Proving Temple's hypothesis for ¹Σ⁺, ³Σ⁺ and ³Π in He₂H³⁺ (line with spacings R and 3R/2, R = 1.25 bohr)

Two electrons move in the continuum around fixed nuclei: He(1), H and He(2) lie on a line in that order, with spacings R and 3R/2, where R = 1.25. In atomic units Ĥ = h₁ + h₂ + 1/r₁₂, with h = −∇²/2 − 2/r_He(1) − 1/r_H − 2/r_He(2). Energies omit the nuclear repulsion, 2/1.25 + 2/1.875 + 4/3.125 ≈ 3.947. The point group is C∞v, of whose rotations about the z axis only multiples of 45° are used to sort the states. In each of the sectors ¹Σ⁺ (totally symmetric), ³Σ⁺ and ³Π (transforming like x), the levels are E₀ ≤ E₁ ≤ …, with each multiplet counted once. How much repulsion must a bound on E₁ keep for Temple's inequality to bound E₀?

Bounds are rounded outwards (lower ones and ρ down, upper ones up). Gaps and widths come from the printed numbers, and the gaps are rounded up.

For a normalized ψ of K symmetrized correlated Gaussians, λ = ⟨Ĥ⟩ is an upper bound and r = (Ĥ − λ)ψ is the residual. If λ < ρ ≤ E₁, then (Ĥ − E₀)(Ĥ − ρ) ≥ 0, which gives Temple's E₀ ≥ λ − ‖r‖²/(ρ − λ). Even with half its kinetic energy, h is certified to stay above −6.2. So with T the electrons' kinetic energy and any s > 0, Ĥ + c ≥ (T + s)/2 for c = 12.4 + s/2. Dividing the product by Ĥ + c discounts the residual's short wavelengths, and gives the weighted bound E₀ ≥ λ − μ(ρ + c)/(ρ − λ) for a certified μ ≥ 2⟨r|(T + s)⁻¹|r⟩. Both norms are rounded up far enough to cover the rounding of λ.

The states of h below −0.566 are counted by the eigenvalues above 1 of its Birman–Schwinger kernel. Expanding that in 1950 Sturmians, with a bound on the rest, shows that eigenvalue number 32 is at most 0.976, so there are only 31: 11×σ + 6×π + 3×δ + φ. Gaussian orbitals |i⟩ approximate those, and 3×π + 5×σ + δ more, marked °, allow for correlation. Bounds on their residuals prove h ≥ Σ eᵢ|i⟩⟨i| − 0.566(1 − P), where P projects on all 44. These are the main ones used below, with their radius about the centre of charge, their mean inverse distance from each kind of centre (which shows where they sit) and their e:

orbital | √⟨r²⟩ | ⟨1/r_He(1)⟩ | ⟨1/r_H⟩ | ⟨1/r_He(2)⟩ | e
1σ | 1.50 | 1.77 | 1.00 | 0.42 | −3.549
2σ | 1.73 | 0.48 | 0.59 | 1.85 | −3.200
3σ | 1.51 | 0.90 | 1.17 | 0.71 | −2.221
1π | 2.00 | 0.55 | 0.63 | 0.45 | −1.737
4σ | 2.8 | 0.51 | 0.51 | 0.36 | −1.421
2π | 2.5 | 0.47 | 0.46 | 0.51 | −1.343
6σ | 3.0 | 0.49 | 0.49 | 0.48 | −1.025
3π | 3.9 | 0.32 | 0.37 | 0.29 | −0.940
9π° | 3.6 | 0.51 | 0.74 | 0.41 | −0.155
16σ° | 3.3 | 1.21 | 0.88 | 0.72 | −0.050

Without repulsion a configuration has its bare energy, the sum of its e. A state with an electron outside P is only known to lie above −3.549 − 0.566 = −4.115, a ceiling on every bound from these orbitals. Bazley's projection restores part of the repulsion: by Cauchy–Schwarz, 1/r₁₂ is at least the operator that is (Q r₁₂ Q)⁻¹ on a set Q of configurations and 0 elsewhere, so that replacement lowers every level. A bound is set either by an eigenvalue of the matrix inside Q or by something left outside. Q starts from the lowest two configurations. Each later step adds the lowest one outside if that holds the bound down, and otherwise the one that gains most at that step. The first few give a certificate: with their bare energies D on a diagonal and a rounded matrix M ≥ Q r₁₂ Q, completing squares in D + M⁻¹ − x leaves as many negative ones as there are eigenvalues below x. That is done with the exact M⁻¹ and shown rounded, without terms under 0.0005, and rounding M and x can leave it a little below the table's row for the same configurations. The conclusions use each table's last row, and not these short certificates. Each table also shows how far below λ the two bounds on E₀ fall with that ρ, rounded up.

¹Σ⁺ has 16·17/2 (σ⊗σ) + 9·10/2 (π⊗π) + 4·5/2 (δ⊗δ) + 1·2/2 (φ⊗φ) = 192 configurations. With K = 256 (29 s), λ = −6.412415, ‖r‖² = 0.117, s = 2, c = 13.4 and μ = 6.16×10⁻⁶.

added to Q | its bare energy | ρ set by | ρ | ρ − λ | Temple gap | weighted gap
nothing |  | 1σ 2σ | −6.749 | −0.336585 | no bound | no bound
(1σ)² | −3.549 − 3.549 = −7.098 | (2σ)² | −6.400 | 0.012415 | 9.43 | 0.003474
1σ 2σ | −3.549 − 3.200 = −6.749 | (2σ)² | −6.400 | 0.012415 | 9.43 | 0.003474
(2σ)² | −3.200 − 3.200 = −6.400 | Q's matrix | −6.126 | 0.286415 | 0.409 | 0.000157
1σ 3σ | −3.549 − 2.221 = −5.770 | Q's matrix | −6.112 | 0.300415 | 0.390 | 0.000150
1σ 4σ | −3.549 − 1.421 = −4.970 | Q's matrix | −6.104 | 0.308415 | 0.380 | 0.000146
(3σ)² | −2.221 − 2.221 = −4.442 | Q's matrix | −6.095 | 0.317415 | 0.369 | 0.000142
all 192 |  | Q's matrix | −6.011 | 0.401415 | 0.292 | 0.000114

In this order it takes one configuration to lift ρ above λ. For the first three, with x = −6.127:

rows of M | rows of M⁻¹, to four decimals | diagonal of D + M⁻¹ − x
1.285  −0.472  0.205 | 0.8426  0.1469  −0.0657 | −0.1284
−0.472  2.461  −0.553 | 0.1469  0.4717  0.1655 | −0.1503
0.205  −0.553  1.394 | −0.0657  0.1655  0.7927 | 0.5197

The quadratic form is about 0.520(v₃ − 0.126v₁ + 0.319v₂)² − 0.203(v₂ − 0.826v₁)² + 0.0020v₁². Outside Q nothing is below 1σ 3σ at −5.770, so E₁ ≥ −6.127, against the table's −6.126.

³Σ⁺ has 16·15/2 (σ⊗σ) + 9·8/2 (π⊗π) + 4·3/2 (δ⊗δ) = 162 configurations. With K = 256 (29 s), λ = −6.3746241, ‖r‖² = 0.0935, s = 2, c = 13.4 and μ = 2.49×10⁻⁶.

added to Q | its bare energy | ρ set by | ρ | ρ − λ | Temple gap | weighted gap
nothing |  | 1σ 3σ | −5.770 | 0.6046241 | 0.155 | 0.0000315
1σ 2σ | −3.549 − 3.200 = −6.749 | 1σ 3σ | −5.770 | 0.6046241 | 0.155 | 0.0000315
1σ 3σ | −3.549 − 2.221 = −5.770 | 2σ 3σ | −5.421 | 0.9536241 | 0.0981 | 0.0000209
2σ 3σ | −3.200 − 2.221 = −5.421 | Q's matrix | −5.251 | 1.1236241 | 0.0833 | 0.0000181
1σ 6σ | −3.549 − 1.025 = −4.574 | Q's matrix | −5.242 | 1.1326241 | 0.0826 | 0.0000180
3σ 4σ | −2.221 − 1.421 = −3.642 | Q's matrix | −5.238 | 1.1366241 | 0.0823 | 0.0000179
1σ 16σ° | −3.549 − 0.050 = −3.599 | Q's matrix | −5.236 | 1.1386241 | 0.0822 | 0.0000179
all 162 |  | Q's matrix | −5.203 | 1.1716241 | 0.0799 | 0.0000175

Dropping the repulsion already gives ρ > λ. For the first three, with x = −5.252:

rows of M | rows of M⁻¹, to four decimals | diagonal of D + M⁻¹ − x
2.871  −0.275  −0.521 | 0.3676  0.0502  0.0797 | −1.1294
−0.275  1.960  0.034 | 0.0502  0.5172  0.0036 | −0.0008
−0.521  0.034  2.381 | 0.0797  0.0036  0.4374 | 0.2684

The quadratic form is about −1.129(v₁ − 0.044v₂ − 0.071v₃)² + 0.274(v₃ + 0.026v₂)² + 0.0012v₂². Outside Q nothing is below 1σ 4σ at −4.970, so E₁ ≥ −5.252, against the table's −5.251.

³Π has 16·9 (σ⊗π) + 9·4 (π⊗δ) + 4·1 (δ⊗φ) = 184 configurations. With K = 256 (49 s), λ = −4.82010, ‖r‖² = 0.121, s = 2, c = 13.4 and μ = 3.32×10⁻⁵. This ψ also reaches ³Φ, which Bazley's bound puts above −4.115.

added to Q | its bare energy | ρ set by | ρ | ρ − λ | Temple gap | weighted gap
nothing |  | 2σ 1π | −4.937 | −0.11690 | no bound | no bound
1σ 1π | −3.549 − 1.737 = −5.286 | 1σ 2π | −4.892 | −0.07190 | no bound | no bound
2σ 1π | −3.200 − 1.737 = −4.937 | Q's matrix | −4.853 | −0.03290 | no bound | no bound
1σ 2π | −3.549 − 1.343 = −4.892 | Q's matrix | −4.571 | 0.24910 | 0.486 | 0.00118
2σ 3π | −3.200 − 0.940 = −4.140 | Q's matrix | −4.566 | 0.25410 | 0.477 | 0.00116
3σ 2π | −2.221 − 1.343 = −3.564 | Q's matrix | −4.563 | 0.25710 | 0.471 | 0.00115
2σ 9π° | −3.200 − 0.155 = −3.355 | Q's matrix | −4.562 | 0.25810 | 0.469 | 0.00114
all 184 |  | Q's matrix | −4.549 | 0.27110 | 0.447 | 0.00109

In this order it takes three configurations to lift ρ above λ. For the first three, with x = −4.573:

rows of M | rows of M⁻¹, to four decimals | diagonal of D + M⁻¹ − x
2.32  −0.07  −0.44 | 0.4448  0.0175  0.0700 | −0.2682
−0.07  2.62  −0.21 | 0.0175  0.3846  0.0310 | 0.0206
−0.44  −0.21  2.85 | 0.0700  0.0310  0.3640 | 0.0450

The quadratic form is about −0.268(v₁ − 0.065v₂ − 0.261v₃)² + 0.0632(v₃ + 0.563v₂)² + 0.0017v₂². Outside Q nothing is below 2σ 2π at −4.543, so E₁ ≥ −4.573, against the table's −4.571.

Below, E₀ is enclosed by λ and the smallest gap. Separate Ritz calculations bound E₁ from above. The width of E₀'s enclosure is given relative to the ionization energy (the ion's ground energy, from a separate trial function, less this level's upper bound: −3.547 + 6.412 = 2.865 for ¹Σ⁺, −3.547 + 6.374 = 2.827 for ³Σ⁺, −3.547 + 4.820 = 1.273 for ³Π).

sector | leading configurations of E₀ → E₁ (uncertified) | E₀ | width | E₁ | E₁ − E₀
¹Σ⁺ | 1σ 2σ (63%) → (1σ)² (63%) | [−6.412529, −6.412415] | 0.0040% | [−6.011, −5.955] | [0.401, 0.458]
³Σ⁺ | 1σ 2σ (99%) → 1σ 3σ (97%) | [−6.3746416, −6.3746241] | 0.00062% | [−5.203, −5.190] | [1.171, 1.185]
³Π | 1σ 1π (91%) → 2σ 1π (72%) | [−4.82119, −4.82010] | 0.086% | [−4.549, −4.541] | [0.271, 0.281]

The second Ritz value of ψ's Gaussians, −5.187 in ³Σ⁺ and −4.519 in ³Π, is above E₁ and would be a false ρ. The lowest triplet is ³Σ⁺, as the same methods give ³Π ≥ −4.82119, ³Δ ≥ −4.279 and at least −4.115 in every other sector.